A spin-1 Coulomb problem with Rashba coupling, in a Zeeman field

In effective atomic units, H = ½p² + 0.4(S_xp_y − S_yp_x) − ½S_z − 1/r, with spin-1 matrices S. Enclose E, the lowest level with J_z = L_z + S_z = 1 and even parity in z, in the 3D continuum.

Bounds, including intermediate ones, are rounded outwards (lower ones down, upper ones up), and each ε up to which W ≥ 0 is proved is rounded down. Gaps and percentages come from the printed numbers.

Without the attraction, H₀ has the lowest band ½p² − √((0.4p_y)² + (0.4p_x)² + 0.5²). At its minimum the spin lies along the field, and the energy is E₀ = −0.5.

Absorbing the coupling into a matrix gauge field costs at most (0.16 + 0.16)/2, so the diamagnetic inequality gives E ≥ −0.5 − 0.16 − 0.5 = −1.16. Giving 0.385p² to the attraction puts its lowest level in this sector, n = 1, at −0.5/0.77. Then the band of H₀ − 0.385p² starts at −0.4²/0.46 − 0.23·0.5²/0.32 ≥ −0.5276. Together, E ≥ −1.1770. From above, the trial function e^(−λr) with nℓ, m, spin = 1s, 0, +1 has ⟨H⟩ = 0.5λ² − λ − 0.5, and λ = 1 gives E ≤ −1.

To prove E ≥ ε, show that H − ε has no negative eigenvalue. For a share t of the kinetic energy, write H − ε = [t(p² + λ²)/2 − 1/r] + W. The bracket is diagonal in the Sturmians, which are Coulomb functions with the common exponent λ and ⟨1/r⟩ = 1. Its entries are tλn − 1, with n = radial nodes + ℓ + 1, so only the first few are negative. If W ≥ 0, then W ≥ WP(PWP)⁻¹PW for any projector P (Aronszajn), and with P on a few Sturmians that leaves a finite matrix. For one function φ, with w = ⟨s, Wφ⟩ on each Sturmian s, the determinant changes sign, so that one negative eigenvalue is lifted, if ⟨φ, Wφ⟩ + Σw²/(tλn − 1) < 0. Sturmians left out of a table have w = 0.

Take t = 0.75, λ = 1.2 and ε = −1.061. Then the band of H₀ − 0.375p² starts at −0.4²/0.5 − 0.25·0.5²/0.32 ≥ −0.51532. That is at least ε + tλ²/2 = −0.521, so W ≥ 0. For the single Sturmian φ with nℓ, m, spin = 1s, 0, +1,
  Wφ = [0.3/r + 0.341 + 0.4(S_xp_y − S_yp_x) − ½S_z]φ.
The table has each operator's element between s and φ at λ = 1. By scaling, w is their sum with the weights 0.341/1.2 ≈ 0.28417, 0.4 and −0.5/1.2 ≈ −0.41667, plus 0.3 for s = φ.
s (nℓ, m, spin) | overlap | S_xp_y − S_yp_x | S_z | w | tλn − 1 | w²/(tλn − 1)
1s, 0, +1 | 1 | 0 | 1 | 0.1675 | −0.1 | −0.2806
2s, 0, +1 | −√2/2 | 0 | −√2/2 | 0.09369 | 0.8 | 0.01097
2p, 1, 0 | 0 | −√2/2 | 0 | −0.2828 | 0.8 | 0.09997
The last column and ⟨φ, Wφ⟩ = 0.1675 add up to −0.0022 < 0. That lifts the bracket's only negative entry, so E ≥ −1.061.

A mixture φ = Σ c·s does better, at t = 0.74, λ = 1.2 and ε = −1.046. Then the band of H₀ − 0.37p² starts at −0.4²/0.52 − 0.26·0.5²/0.32 = −425/832. That covers ε + tλ²/2 = −0.5132. With ⟨X⟩ for ⟨s, Xφ⟩ at λ = 1.2,
  w = ⟨s, Wφ⟩ = 0.312·n·c + 0.326⟨1⟩ + 0.4⟨S_xp_y − S_yp_x⟩ − 0.5⟨S_z⟩.
s (nℓ, m, spin) | c | ⟨1⟩ | ⟨S_xp_y − S_yp_x⟩ | ⟨S_z⟩ | w | tλn − 1 | w²/(tλn − 1)
1s, 0, +1 | 15 | 13.09 | −1.414 | 13.09 | 1.837 | −0.112 | −30.13
2s, 0, +1 | −1 | −10.506 | 0 | −10.506 | 1.204 | 0.776 | 1.868
2p, 1, 0 | 2 | 3.3333 | −10.607 | 0 | −1.908 | 0.776 | 4.691
3s, 0, +1 | 0 | 1.0206 | 0.81650 | 1.0206 | 0.1490 | 1.664 | 0.013
3p, 1, 0 | 0 | −1.667 | 1.000 | 0 | −0.1434 | 1.664 | 0.012
3d, 2, −1 | 0 | 0 | −2.828 | 0 | −1.131 | 1.664 | 0.7687
3d, 0, +1 | 0 | 0 | −1.1547 | 0 | −0.4619 | 1.664 | 0.13
Here Σ cw = 22.54 and the last column sums to −22.65. Their total is negative, so E ≥ −1.046.

Now P takes all Sturmians with n ≤ N. The upper bound is Rayleigh–Ritz's in the same shells, with its own λ, and both are checked in interval arithmetic.
N | functions | λ | t | lower | upper | gap/binding | seconds, given λ
1 | 1 | 1.2 | 0.75 | −1.061 | −1.000 | 0.11 | 0.009
2 | 3 | 1.2 | 0.74 | −1.0455 | −1.0416 | 0.0072 | 0.009
3 | 7 | 1.2 | 0.74 | −1.043887 | −1.043743 | 2.6e-4 | 0.009
5 | 19 | 1.2 | 0.74 | −1.04383645 | −1.04383634 | 2.0e-7 | 0.01
The binding energy obeys 0.54383634 ≤ E₀ − E ≤ 0.54383645, and relative gaps use its lower end. The earlier lower bounds fall short of the best upper one by 21% (diamagnetic inequality), 24% (shared kinetic energy), 3.2% (one-function projection) and 0.40% (mixture).

Perturbation theory from −1/2 adds −0.5 at first order, and −0.08 (ℓ = 1) at second order. Its total, −1.0800, is below the best lower bound by 6.6% of the binding energy.

At N = 3 and λ = 1.2, a small t leaves more Sturmians with tλn < 1, and a large t makes W ≥ 0 fail sooner:
t | 1/(tλ) | W ≥ 0 is proved up to ε = | lower
0.07 | 11.9 | −0.5504 | none found
0.2 | 4.17 | −0.6440 | none found
0.4 | 2.08 | −0.7880 | −1.04425
0.74 | 1.13 | −1.0437 | −1.043887
0.86 | 0.969 | −1.3001 | −1.301

The best Ritz function's moments (uncertified), with the first trial's in brackets, are ⟨1/r⟩ ≈ 1.04 (1.00), ⟨r⟩ ≈ 1.43 (1.50), ⟨S_xp_y − S_yp_x⟩ ≈ −0.231 (0) and ⟨S_z⟩ ≈ 0.959 (1.00). The weights of ℓ = 0, 1 and 2 are 0.9591, 0.0393 and 0.0016.

Varying a factor on the coupling, which leaves E₀ the same:
factor | binding at least | at most
0.3 | 0.50375 | 0.50376
0.7 | 0.52089 | 0.52092
1 | 0.54383 | 0.54384
1.4 | 0.59027 | 0.59028

The sector's lowest level of H + gS_z is concave in g, and its slope is the mean ⟨S_z⟩. So the chords between lower bounds at ±g and E ≤ −1.04383634 enclose that mean.
g | lower at g | lower at −g | mean ≥ | ≤
0.1 | −0.94839042 | −1.14009840 | 0.9544 | 0.9627
0.01 | −1.03425101 | −1.05342997 | 0.95853 | 0.95937
0.002 | −1.04191871 | −1.04575451 | 0.95881 | 0.95909